A quantum dot of 22 unit cubes in three layers

Layer 1:
A · · ·
B C D ·
E F G ·
H I J ·

Layer 2:
· · · ·
K L M N
O P Q ·
R S T ·

Layer 3:
· · · ·
· · · ·
U V · ·
· · · ·

Layers are stacked along z, with x to the right and y up the page. Bound the lowest eigenvalue λ of the continuum −∇² in the union of A to V, with ψ = 0 on its surface. Where is the coarse lower bound's slack?

Bounds are rounded outwards (lower ones down, upper ones up). Gaps come from the printed bounds.

Enlarging the dot lowers λ, so the enclosing 4×4×3 box gives λ ≥ π²(1/16 + 1/16 + 1/9) ≥ 2.330. The ball of the same volume 22, with a radius just under 1.7383, lies lower too (Faber–Krahn), so λ ≥ π²/1.7383² ≥ 3.266. Along a wall-to-wall chord of length ℓ, the kinetic energy is at least π²/ℓ² per unit probability. Summed over the axis-parallel chords through a point, 1/ℓ² is 1/16 + 1/9 + 1/9 = 41/144 in E; 1/9 + 1/9 + 1/9 = 1/3 in F, O and P; 1/16 + 1/9 + 1/4 = 61/144 in B, H, K, L and M; 1/9 + 1/9 + 1/4 = 17/36 in C, D, G, I, J, Q, R, S and T; 1/9 + 1/4 + 1 = 49/36 in U and V; 1/16 + 1 + 1 = 33/16 in A and N. So λ ≥ 41π²/144 ≥ 2.810.

A plane section, which costs at least its own lowest level (certified separately), can replace two of the chords. Each cube then pays for its section and for the chord normal to it.

normal | sections and their lower bounds | a cheapest cube | λ ≥
x | ABEHKORU 3.21; CFILPSV 3.26; DGJMQT 3.56; N 19.73 | K: 3.21 + π²/16 | 3.82
y | EFGOPQUV 2.72; BCDKLMN 3.49; HIJRST 3.56; A 19.73 | E: 2.72 + π²/16 | 3.33
z | ABCDEFGHIJ, KLMNOPQRST 2.17; UV 12.33 | E: 2.17 + π²/9 | 3.26

The inscribed 3×3×2 box BCDEFGHIJKLMOPQRST gives λ ≤ 17π²/36 ≤ 4.661. A better trial state mixes the normalized ground states of two boxes, each extended by zero: u₁ on BCDEFGHIJKLMOPQRST (3×3×2, level 4.661) and u₂ on EFOPUV (2×1×3, level 13.44). Where they overlap, (∫uᵢuⱼ, ∫∇uᵢ·∇uⱼ) is (0.470, 1.55) for u₁u₂. These are rounded to the safe side, and ψ = 25u₁ + 2u₂ has ∫ψ² ≥ 676 and ∫|∇ψ|² ≤ 3121.885, so λ ≤ 4.619.

Hersch's method gives each shared face its own number p, and adds p∫ψ² over that face to the energy on one side and −p∫ψ² on the other, which changes nothing in total. Each cube then separates into intervals with these Robin coefficients at their ends (∞ at walls), and λ is at least the lowest cube's level. The table gives each interval's two coefficients and its ground state, with rounded constants and coordinates measured within the cube, and adds up the exact levels, each rounded down.

cube | x ends: ground state | y | z | level ≥
A | (∞, ∞): sin(πx) | (−3.92, ∞): sinh(3.92(1−y)) | (∞, ∞): sin(πz) | 9.86 − 15.35 + 9.86 = 4.37
B | (∞, −0.43): sin(1.24x) | (−0.56, 3.92): sin(0.734(1−y) + 0.19) | (∞, −0.09): sin(1.51z) | 1.52 + 0.53 + 2.28 = 4.33
C | (0.43, 0.59): cos(0.967x − 0.42) | (−0.54, ∞): sin(1.12(1−y)) | (∞, −0.16): sin(1.46z) | 0.93 + 1.25 + 2.13 = 4.31
D | (−0.59, ∞): sin(1.06(1−x)) | (−0.57, ∞): sin(1.09(1−y)) | (∞, −0.21): sin(1.42z) | 1.13 + 1.18 + 2.02 = 4.33
E | (∞, −0.57): sin(1.09x) | (0.57, 0.56): cos(1.02y − 0.51) | (∞, −0.17): sin(1.45z) | 1.18 + 1.03 + 2.11 = 4.32
F | (0.57, 0.6): cos(1.03x − 0.50) | (0.59, 0.54): cos(1.02y − 0.53) | (∞, −0.11): sin(1.50z) | 1.06 + 1.03 + 2.24 = 4.33
G | (−0.6, ∞): sin(1.05(1−x)) | (0.63, 0.57): cos(1.04y − 0.54) | (∞, −0.16): sin(1.46z) | 1.10 + 1.08 + 2.13 = 4.31
H | (∞, −0.58): sin(1.08x) | (∞, −0.57): sin(1.09y) | (∞, −0.22): sin(1.42z) | 1.15 + 1.18 + 2.00 = 4.33
I | (0.58, 0.64): cos(1.05x − 0.50) | (∞, −0.59): sin(1.06y) | (∞, −0.18): sin(1.45z) | 1.10 + 1.13 + 2.09 = 4.32
J | (−0.64, ∞): sin(1.00(1−x)) | (∞, −0.63): sin(1.02y) | (∞, −0.08): sin(1.52z) | 1.00 + 1.03 + 2.30 = 4.33
K | (∞, −0.53): sin(1.13x) | (−0.86, ∞): sin(0.639(1−y)) | (0.09, ∞): sin(1.63(1−z)) | 1.28 + 0.40 + 2.64 = 4.32
L | (0.53, 0.71): cos(1.06x − 0.46) | (−0.85, ∞): sin(0.661(1−y)) | (0.16, ∞): sin(1.67(1−z)) | 1.11 + 0.43 + 2.77 = 4.31
M | (−0.71, 3.92): sin(0.452(1−x) + 0.11) | (−0.54, ∞): sin(1.12(1−y)) | (0.21, ∞): sin(1.69(1−z)) | 0.20 + 1.25 + 2.87 = 4.32
N | (−3.92, ∞): sinh(3.92(1−x)) | (∞, ∞): sin(πy) | (∞, ∞): sin(πz) | −15.35 + 9.86 + 9.86 = 4.37
O | (∞, −0.55): sin(1.11x) | (0.92, 0.86): cos(1.24y − 0.64) | (0.17, 2.52): sin(1.25(1−z) + 0.46) | 1.23 + 1.54 + 1.55 = 4.32
P | (0.55, 0.84): cos(1.11x − 0.46) | (0.87, 0.85): cos(1.22y − 0.62) | (0.11, 3.06): sin(1.27(1−z) + 0.39) | 1.22 + 1.49 + 1.60 = 4.31
Q | (−0.84, ∞): sin(0.682(1−x)) | (0.67, 0.54): cos(1.05y − 0.57) | (0.16, ∞): sin(1.67(1−z)) | 0.46 + 1.09 + 2.77 = 4.32
R | (∞, −0.56): sin(1.10x) | (∞, −0.92): sin(0.486y) | (0.22, ∞): sin(1.70(1−z)) | 1.20 + 0.23 + 2.88 = 4.31
S | (0.56, 0.72): cos(1.07x − 0.48) | (∞, −0.87): sin(0.616y) | (0.18, ∞): sin(1.68(1−z)) | 1.15 + 0.38 + 2.81 = 4.34
T | (−0.72, ∞): sin(0.891(1−x)) | (∞, −0.67): sin(0.963y) | (0.08, ∞): sin(1.62(1−z)) | 0.79 + 0.92 + 2.62 = 4.33
U | (∞, −0.77): sin(0.812x) | (∞, ∞): sin(πy) | (−2.52, ∞): sinh(2.49(1−z)) | 0.65 + 9.86 − 6.18 = 4.33
V | (0.77, ∞): sin(1.95(1−x)) | (∞, ∞): sin(πy) | (−3.06, ∞): sinh(3.05(1−z)) | 3.79 + 9.86 − 9.28 = 4.37

Hence λ ≥ 4.31, set by C, G, L, P and R, which beats the planes' 3.82. Subdividing tightens this. Each row below uses the optimal p on its grid for the lower bound, and Rayleigh–Ritz with piecewise triquadratic functions for the upper one. Graded parts grow as 1:3:5 from both ends.

parts per side | numbers p | functions | lower | upper | gap/upper | time
1 | 38 | 85 | 4.33 | 4.51 | 4.0% | 9 ms
2 equal | 416 | 1003 | 4.372 | 4.468 | 2.1% | 50 ms
4 equal | 3776 | 9559 | 4.411 | 4.458 | 1.1% | 1.1 s
4 graded | 3776 | 9559 | 4.424 | 4.455 | 0.70% | 1.3 s
6 graded | 13248 | 34115 | 4.437 | 4.453 | 0.36% | 13 s

With undivided cubes, the best p makes all 22 levels equal, and their Lagrange multipliers act as probabilities. On the best trial state the 22 inequalities have a total slack of 4.453 − 4.33 ≈ 0.12. The shares, uncertified, are:

cube | multiplier | trial probability | slack
P | 22.3% | 21.1% | 53.5%
F | 15.7% | 16.9% | 0.2%
O | 8.0% | 7.5% | 17.3%
L | 6.0% | 6.0% | 2.9%
S | 5.9% | 5.9% | 2.8%
E | 5.2% | 5.7% | 0.1%
Q | 5.6% | 5.7% | 2.1%
C | 5.3% | 5.4% | 0.5%
I | 5.0% | 5.3% | 0.3%
G | 5.0% | 5.2% | 0.2%
K | 2.2% | 2.1% | 1.5%
R | 2.0% | 2.0% | 1.3%
B | 2.0% | 1.9% | 4.6%
M | 2.0% | 1.9% | 4.0%
H | 1.7% | 1.8% | 0.1%
T | 1.7% | 1.7% | 0.1%
D | 1.7% | 1.7% | 0.2%
J | 1.5% | 1.6% | <0.1%
V | 0.8% | 0.4% | 5.8%
U | 0.4% | 0.2% | 1.5%
A, N (each) | <0.1% | <0.1% | 0.5%